Zero-point energy of SeBr₂ with the exact kinetic energy

In SeBr₂, let ρ₁ and ρ₂ be the vectors from the central Se to the two Br atoms, in units of 2.338 Å, and θ the angle between them. Put uᵢ = 1/|ρᵢ|, zᵢ = 1 − uᵢ and d = cos θ + 0.233. With the commonest isotopes and the centre of mass removed, in cm⁻¹,

H = −0.03908(∇₁² + ∇₂²) − (0.1964∇₁ + 0.1964∇₂)² + V₁ + V₂ + 0.03908(u₁² + u₂²)(261000d² + 77000d³) + W,
Vᵢ = 267000zᵢ² − 403000zᵢ³ + 30000000zᵢ⁶,
W = 68000z₁z₂ − 5900(z₁u₁d + z₂u₂d).

The potential was fitted to B3LYP/def2-TZVPP gradients near equilibrium, except for the sixth powers, which were added to keep each Vᵢ above most of its quadratic term. The rounded numbers define H. Bound the lowest of its levels E₀ ≤ E₁ ≤ … with zero angular momentum and no exchange symmetry imposed. All claims are about this model, not about experiment.

Bounds, including any figure marked "at least", are rounded outwards (lower ones down, upper ones up), and the coefficients of inequalities in the safe direction. Gaps and percentages come from the printed bounds.

Three steps lead to a solvable operator below H. The term with the sum of gradients is the central Se atom's kinetic energy, which is nonnegative and is dropped. By Sturm's theorem Vᵢ ≥ 221000zᵢ². And completing squares, 68000z₁z₂ ≥ −34000(z₁² + z₂²) and −5900zᵢuᵢd ≥ −6370zᵢ² − 35000·0.03908uᵢ²d².

At zero angular momentum ψ depends only on the lengths ρᵢ and on c = cos θ, and on ρ₁ρ₂ψ each −∇ᵢ² acts as −∂²/∂ρᵢ² + uᵢ²L², with L² = −∂_c(1 − c²)∂_c. What is left therefore separates, since both bonds see the same angular operator L² + 226000d² + 77000d³. Its lowest levels λ are at least 461.42, 1384.21 and 2305.17, as found in Legendre polynomials with the potential among high degrees replaced by its minimum.

Each bond is then a Kratzer problem k(−∂²/∂ρ² + λu²) + Dz², with levels D(1 − g/n²) for g = D/k and n = v + ½ + √(g + λ + ¼), v = 0, 1, …. For Se–Br, k = 0.03908 and D = 221000 − 34000 − 6370 = 180630, so g ≈ 4622060 and the lowest has n − √g ≈ 0.607368 and an energy of at least 102.01. Adding the two bonds' energies at the same λ, for quanta (v₁, v₂, angular), gives E₀ ≥ 204.02 from (0, 0, 0), E₁ ≥ 276.06 from (0, 0, 1), E₂ ≥ 347.94 from (0, 0, 2) and E₃ ≥ 371.8 from (0, 1, 0) (600 ms).

That bound on E₀ is 132.6 under the best upper bound below, or 39% of E₀. In the best trial state below (uncertified), the central atom's kinetic energy accounts for 77.5 of it, the lowered stretching curves for 24.5 and the cross terms for 22.2; the other 8.4 is gained by relaxing the state.

Temple's inequality needs a bound on E₁ above E₀ ≈ 336.7, and 276.06 is below it. Call the separable operator H₀. The levels of H₀ + t(H − H₀) rise with t, so a lower bound at one t holds at all larger t, and for H. If at some t a level's Ritz value is under the known bound on the next, Lehmann's method bounds that level and all lower ones from below. Starting from the separable state (0, 1, 0), with 520 functions (30 s):

t | known | Ritz value of the level beneath, at this t | new bounds
0.08 | E₃ ≥ 371.8 | 366.9 | E₂ ≥ 366.9
0.5 | E₂ ≥ 366.9 | 362.2 | E₁ ≥ 362.1

Now take ρ₁^1855.3 exp(−1854ρ₁) ρ₂^1855.3 exp(−1854ρ₂) (1 − cos θ)^206(1 + cos θ)^128 times a polynomial in ρ₁, ρ₂ and cos θ. All integrals are rational multiples of its norm (4.5 s). The Ritz energy ε is an upper bound, and with E₁ ≥ 362.1 and the variance σ², Temple's lower bound is ε − σ²/(362.1 − ε), provided that the denominator is positive.

degree | functions | ε | σ² | Temple's bound | gap/E₀
0 | 1 | 345.3 | 3471 | 138.6 | 61%
2 | 10 | 337.2 | 339.6 | 323.5 | 4.1%
4 | 35 | 336.7 | 26.84 | 335.6 | 0.33%
6 | 84 | 336.671 | 1.742 | 336.602 | 0.020%
8 | 165 | 336.6693 | 0.1003 | 336.6653 | 0.0012%
10 | 286 | 336.66922 | 0.005446 | 336.66900 | 6.5×10⁻⁵%

So 336.66900 ≤ E₀ ≤ 336.66922 for SeBr₂. The harmonic frequencies of this H are 290.422, 284.164 and 99.893, and half their sum, 337.2395, is too high by at least 0.56. The best state has ⟨zᵢ⟩ = 0.00110 and ⟨d⟩ = −0.00032, uncertified.

Gaps and ratios use the printed bounds unless stated. Intermediate decimals and uncertified values are each rounded from full precision, but the half sum and the gain from relaxing use the printed ones. The final lower bound is the row of degree 10.